Confining the equilibrium size of ¹A₁ in two electrons on charges 1/2, 3/4 and 1/2 (isosceles triangle with apex angle 90°)

Two electrons move in the continuum around fixed point charges: X(1) and X(3) are each a distance R from X(2), at an angle of 90°. In atomic units Ĥ = h₁ + h₂ + 1/r₁₂ + C/R, with h = −∇²/2 − (1/2)/r_X(1) − (3/4)/r_X(2) − (1/2)/r_X(3). Here C/R is the centres' exact repulsion, so C is 2·(3/8)/1 + (1/4)/1.414 ≈ 0.927. The point group is C2v, with X(1) at (0, 0.71, −0.30)R, X(2) at (0, 0, 0.40)R and X(3) at (0, −0.71, −0.30)R. E(R) is the lowest level in ¹A₁ (totally symmetric). Where is its minimum, with the shape held fixed?

Bounds are rounded outwards (lower ones down, upper ones up), C is rounded down in the bound for small R, and each chord's constant term comes from its rounded slope. Gaps and percentages come from the printed numbers, and the gaps are rounded up.

At each size, h is replaced by certified lower bounds on its levels, and 1/r₁₂ by the smaller (Q r₁₂ Q)⁻¹ on a set Q of orbital pairs. That is Bazley's lower bound on E, and it also gives a ρ below the next level. A normalized ψ of K correlated Gaussians gives the upper bound λ, with residual r = (Ĥ − λ)ψ. For a shift c that makes Ĥ + c positive, (Ĥ − E)(Ĥ − ρ)/(Ĥ + c) ≥ 0. This weighted form of Temple's inequality puts E within the gap μ(ρ + c)/(ρ − λ) of λ, for a certified μ ≥ ⟨r|(Ĥ + c)⁻¹|r⟩, rounded up far enough to cover the rounding of λ. An uncertified scan with a small basis locates the well and guides the choice of sizes. At R = 1.67, where ρ = −0.423 and c = 2.116:

K | λ | weighted gap
8 | −0.6356 | 0.00623·1.693/0.2126 ≤ 0.0497
16 | −0.63785 | 0.00128·1.693/0.21485 ≤ 0.01009
32 | −0.63832 | 0.000197·1.693/0.21532 ≤ 0.00155
64 | −0.638392 | 2.03×10⁻⁵·1.693/0.215392 ≤ 0.000160
128 | −0.6383989 | 2.43×10⁻⁶·1.693/0.2153989 ≤ 0.0000191
256 | −0.63839974 | 2.94×10⁻⁷·1.693/0.21539974 ≤ 0.00000232

The well's lowest upper bound is U = −0.63839974, at R = 1.67. Other sizes, each with its own c, can do with fewer Gaussians where they lie well above that:

R | Bazley | ρ | K | λ | weighted gap | best lower bound L | seconds
0.9 | −0.5199 | −0.200 | 16 | −0.50196 | 0.000954·2.611/0.30196 ≤ 0.00825 | −0.51021 | 6.5
1.4 | −0.6426 | −0.390 | 64 | −0.629717 | 1.93×10⁻⁵·1.859/0.239717 ≤ 0.000150 | −0.629867 | 9.3
1.59 | −0.6520 | −0.416 | 128 | −0.6377841 | 2.21×10⁻⁶·1.732/0.2217841 ≤ 0.0000173 | −0.6378014 | 17
1.647 | −0.6530 | −0.421 | 256 | −0.63835447 | 2.86×10⁻⁷·1.707/0.21735447 ≤ 0.00000225 | −0.63835672 | 50
1.662 | −0.6530 | −0.422 | 256 | −0.63839523 | 2.81×10⁻⁷·1.711/0.21639523 ≤ 0.00000223 | −0.63839746 | 57
1.67 | −0.6529 | −0.423 | 256 | −0.63839974 | 2.94×10⁻⁷·1.693/0.21539974 ≤ 0.00000232 | −0.63840206 | 67
1.676 | −0.6529 | −0.424 | 256 | −0.63839547 | 3.18×10⁻⁷·1.694/0.21439547 ≤ 0.00000252 | −0.63839799 | 63
1.69 | −0.6527 | −0.424 | 256 | −0.63836070 | 3.46×10⁻⁷·1.698/0.21436070 ≤ 0.00000275 | −0.63836345 | 58
1.74 | −0.6517 | −0.429 | 128 | −0.6379700 | 2.40×10⁻⁶·1.669/0.2089700 ≤ 0.0000192 | −0.6379892 | 20
1.93 | −0.6457 | −0.438 | 64 | −0.633476 | 2.35×10⁻⁵·1.592/0.195476 ≤ 0.000192 | −0.633668 | 9.4
2.8 | −0.5965 | −0.444 | 32 | −0.58877 | 0.000233·1.396/0.14477 ≤ 0.00225 | −0.59102 | 5.9
6 | −0.4658 | −0.427 | 8 | −0.4598 | 0.00627·1.289/0.0328 ≤ 0.2465 | −0.4658 | 4.7
13 | −0.4223 | −0.380 | 8 | −0.4188 | 0.00263·1.419/0.0388 ≤ 0.0962 | −0.4223 | 15
27 | −0.4132 | −0.365 | 8 | −0.4115 | 0.00250·1.471/0.0465 ≤ 0.0791 | −0.4132 | 5.0

Scaling lengths by R turns R²Ĥ into a kinetic energy plus R times a fixed potential, so R²E is concave and lies above its chords. Between sizes a and b, R²(E − U) is therefore at least its own chord less |U|(R − a)(b − R). Give each size with L > U the reach w = R√((L − U)/|U|), rounded down. By Cauchy–Schwarz, E stays above U between two sizes whose reaches add up to more than the step between them:

R | L − U | w | w + next w, against the step
0.9 | 0.12818974 | 0.403 | 0.564 > 0.5
1.4 | 0.00853274 | 0.161 | 0.2096 > 0.19
1.59 | 0.00059834 | 0.0486 | 0.0621 > 0.057
1.647 | 0.00004302 | 0.0135 | 0.01664 > 0.015
1.662 | 0.00000228 | 0.00314 | —
1.67 | −0.00000232 | no reach | —
1.676 | 0.00000175 | 0.00277 | 0.01547 > 0.014
1.69 | 0.00003629 | 0.0127 | 0.0568 > 0.05
1.74 | 0.00041054 | 0.0441 | 0.2101 > 0.19
1.93 | 0.00473174 | 0.166 | 0.928 > 0.87
2.8 | 0.04737974 | 0.762 | 3.872 > 3.2
6 | 0.17259974 | 3.11 | 10.67 > 7
13 | 0.21609974 | 7.56 | 23.56 > 14
27 | 0.22519974 | 16 | —

For small R, uniting the centres and dropping the electrons' repulsion (1s², charge 7/4) gives E ≥ −3.0625 + 0.9267/R, which is at least 0.02 up to R = 0.3. Its reach there is 0.304, and 0.707 > 0.6 joins it to R = 0.9. For large R, the lowest level of h is above −0.3184 at R = 27 and never falls on stretching (Lieb and Simon), so from there on E ≥ −0.6368 > U. Over all R, then, E is lowest between R = 1.662 and 1.676 (±0.42%). The chords there, rounded down to R²E ≥ 1.77456290 − 2.12874396R and 1.78365425 − 2.13418788R, keep E above −0.6384039 and −0.6384026, so that minimum is in [−0.6384039, −0.63839974]. The minimum is between 0.23214974 and 0.2321539 below separated centres with one 1s electron on a charge 3/4 and one 1s electron on a charge 1/2 (−9/32 − 1/8 = −0.40625), a depth known to ±0.00090%. Other ways of breaking up, or of changing shape, may lie lower. Bazley's bounds alone first exceed U at R = 0.9 and 2.8, going outwards.